The 5fσ level of He⁺ beside an antiproton at R = 12 bohr

An electron in ℝ³ has H = −½Δ − 2/r_A + 1/r_B in atomic units, with A and B fixed 12 apart. In ξ = (r_A+r_B)/12 and η = (r_B−r_A)/12, 5fσ has axial angular momentum m = 0, one node in ξ and 3 nodes in η. We enclose the 5fσ eigenvalue E.

Bounds are rounded outwards (lower ones down, upper ones up). Gaps and percentages come from the printed numbers, unless stated otherwise.

At R = 0 the level is the 5f state of charge 1, at −1/50. At large R, 5fσ becomes A's n = 5 parabolic state with n₁ = 1, n₂ = 3, at −2/25.

With E = −(1/72)p², 2r_Ar_B(H−E) splits into
X = −∂(ξ²−1)∂ + p²(ξ²−1) − 12ξ on ξ > 1 and Y = −∂(1−η²)∂ + p²(1−η²) − 36η on |η| < 1.
Let α be X's second eigenvalue, and β Y's fourth. Both grow with p, and they cancel at the p of 5fσ. So any p and λ with α ≥ λ ≥ −β prove E ≥ −(1/72)p², and the reverse inequalities prove the reverse.

For a lower bound take p = 1.12 and λ = −16.7, and put ν = 12/2p = 75/14 and x = 2.24(ξ−1). Expand in Laguerre functions, f = e^(−x/2) Σ cₖLₖ(x). X is the diagonal 4.48(k+1/2) − ν(ν−1) − 12, plus D†D with D = x d/dx + x/2 − 61/14. D†D is a sum of squares that link neighbouring k. Dropping the squares that reach k ≥ 5 can only lower X + 16.7. It leaves a diagonal tail ≥ 5.99 and this form, exact in the proof and rounded here:
−16.40c₀² − 11.92c₁² − 7.442c₂² − 2.962c₃² + 1.518c₄² + (4.357c₀ + c₁)² + (3.357c₁ + 2c₂)² + (2.357c₂ + 3c₃)² + (1.357c₃ + 4c₄)².
Gaussian elimination, here and below on the exact form, gives the pivots 2.58 (c₀), −7.00 (c₁), 8.55 (c₂), 2.03 (c₃), 3.03 (c₄). Each negative one counts an eigenvalue under λ, and with one negative pivot, α ≥ −16.7.

On series Σ (2l+1)uₗPₗ(η) of Legendre polynomials, Y − 16.7 has the form Σ [(2l+1)(l²+l−52.7)uₗ² + 36(l+1)(uₗ−uₗ₊₁)² + 1.2544(l+1)(l+2)(uₗ−uₗ₊₂)²/(2l+3)]. Dropping the squares that reach l ≥ 11 leaves a tail ≥ 79.3 and this symmetric 11×11 band matrix:
l | diagonal | to l+1 | to l+2 | pivot
0 | −15.86 | −36 | −0.8363 | −15.9
1 | −42.59 | −72 | −1.505 | 39.1
2 | −50.51 | −108 | −2.150 | −176
3 | −28.61 | −144 | −2.788 | 40.9
4 | 35.27 | −180 | −3.421 | −462
5 | 153.1 | −216 | −4.053 | 231
6 | 337.0 | −252 | −4.683 | 138
7 | 598.9 | −288 | −5.313 | 123
8 | 950.7 | −324 | −5.942 | 235
9 | 1398 | −360 | – | 916
10 | 1569 | – | – | 1421
With 3 negative pivots, β ≥ 16.7 and E ≥ −(1/72)(1.12)² ≥ −0.01743.

For an upper bound keep every square, but set the coefficients with k ≥ 5 or l ≥ 11 to zero, which can only raise α and β. At p = 1.11, λ = −16.9 and ν = 200/37, X + 16.9 gives
−16.69c₀² − 12.25c₁² − 7.813c₂² − 3.373c₃² + 1.067c₄² + (4.405c₀ + c₁)² + (3.405c₁ + 2c₂)² + (2.405c₂ + 3c₃)² + (1.405c₃ + 4c₄)² + (0.4054c₄)²,
with pivots 2.71 (c₀), −6.81 (c₁), 8.79 (c₂), 1.68 (c₃), −1.61 (c₄), so α < −16.9. Y − 16.9 gives Σ [(2l+1)(l²+l−52.9)uₗ² + 36(l+1)(uₗ−uₗ₊₁)² + 1.2321(l+1)(l+2)(uₗ−uₗ₊₂)²/(2l+3)]:
l | diagonal | to l+1 | to l+2 | pivot
0 | −16.08 | −36 | −0.8214 | −16.1
1 | −43.22 | −72 | −1.479 | 37.4
2 | −51.57 | −108 | −2.112 | −183
3 | −30.08 | −144 | −2.738 | 36.8
4 | 33.37 | −180 | −3.360 | −520
5 | 150.8 | −216 | −3.981 | 221
6 | 334.3 | −252 | −4.600 | 125
7 | 595.7 | −288 | −5.218 | 72.4
8 | 947.1 | −324 | −5.836 | −274
9 | 1401 | −360 | – | 1835
10 | 1968 | – | – | 1900
With 4 negative pivots, β < 16.9 and E < −0.01711.

Keeping N Laguerre and L Legendre terms, and tuning p, gives these bounds on E. The spreads are the distances between the two bounds on α, and on β, at the true p.
N | L | α spread | β spread | lower | upper | gap/(−E) | time
0 | 0 | – | – | −0.501 | none | – | 6 ms
3 | 5 | 6 | 25 | −0.0492 | −0.0048 | 257% | 10 ms
4 | 7 | 0.4 | 4 | −0.0203 | −0.0151 | 30% | 9 ms
4 | 9 | 0.4 | 0.2 | −0.01749 | −0.01681 | 3.9% | 9 ms
5 | 11 | 0.003 | 0.0008 | −0.0172603 | −0.0172562 | 0.024% | 10 ms
6 | 13 | 4×10⁻⁵ | 6×10⁻⁷ | −0.017258973 | −0.017258940 | 0.00019% | 10 ms
8 | 13 | 1×10⁻⁷ | 6×10⁻⁷ | −0.01725896513 | −0.01725896443 | 4.1×10⁻⁶% | 9 ms
The first row, with no squares, solves 6p + 6/p − 36/p² = 36. With long cuts but one whole group of squares omitted, the bound is −0.255 without 36(1−η) (1377% too low), −0.0278 without D†D (61% too low) and −0.01817 without p²(1−η²) (5.3% too low).

Uncertified, the eigenfunctions of X and Y for 5fσ have ⟨ξ⟩ = 3.345, ⟨ξ²⟩ = 15.52, ⟨η⟩ = 0.149 and ⟨η²⟩ = 0.286. So ⟨1/r_A⟩ = (1/6)(3.345 + 0.149)/(15.52 − 0.286) = 0.0382, ⟨1/r_B⟩ = (1/6)(3.345 − 0.149)/(15.52 − 0.286) = 0.0350. Their unrounded values give ⟨−½Δ⟩ = 0.0243 and, by the virial theorem, dE/dR = −0.00058.

Changing the number of η nodes from 3, cuts that reach a gap of 0.01% before rounding give:
level | ξ, η nodes | p | N | L | E
2sσ | 1, 0 | 5.5 | 4 | 10 | [−0.42642, −0.42639]
3pσ | 1, 1 | 3.2 | 3 | 11 | [−0.14548, −0.14546]
4dσ | 1, 2 | 1.9 | 4 | 11 | [−0.049214, −0.049212]
5fσ | 1, 3 | 1.1 | 6 | 11 | [−0.017260, −0.017258]
6gσ | 1, 4 | 0.90 | 7 | 12 | [−0.011158, −0.011157]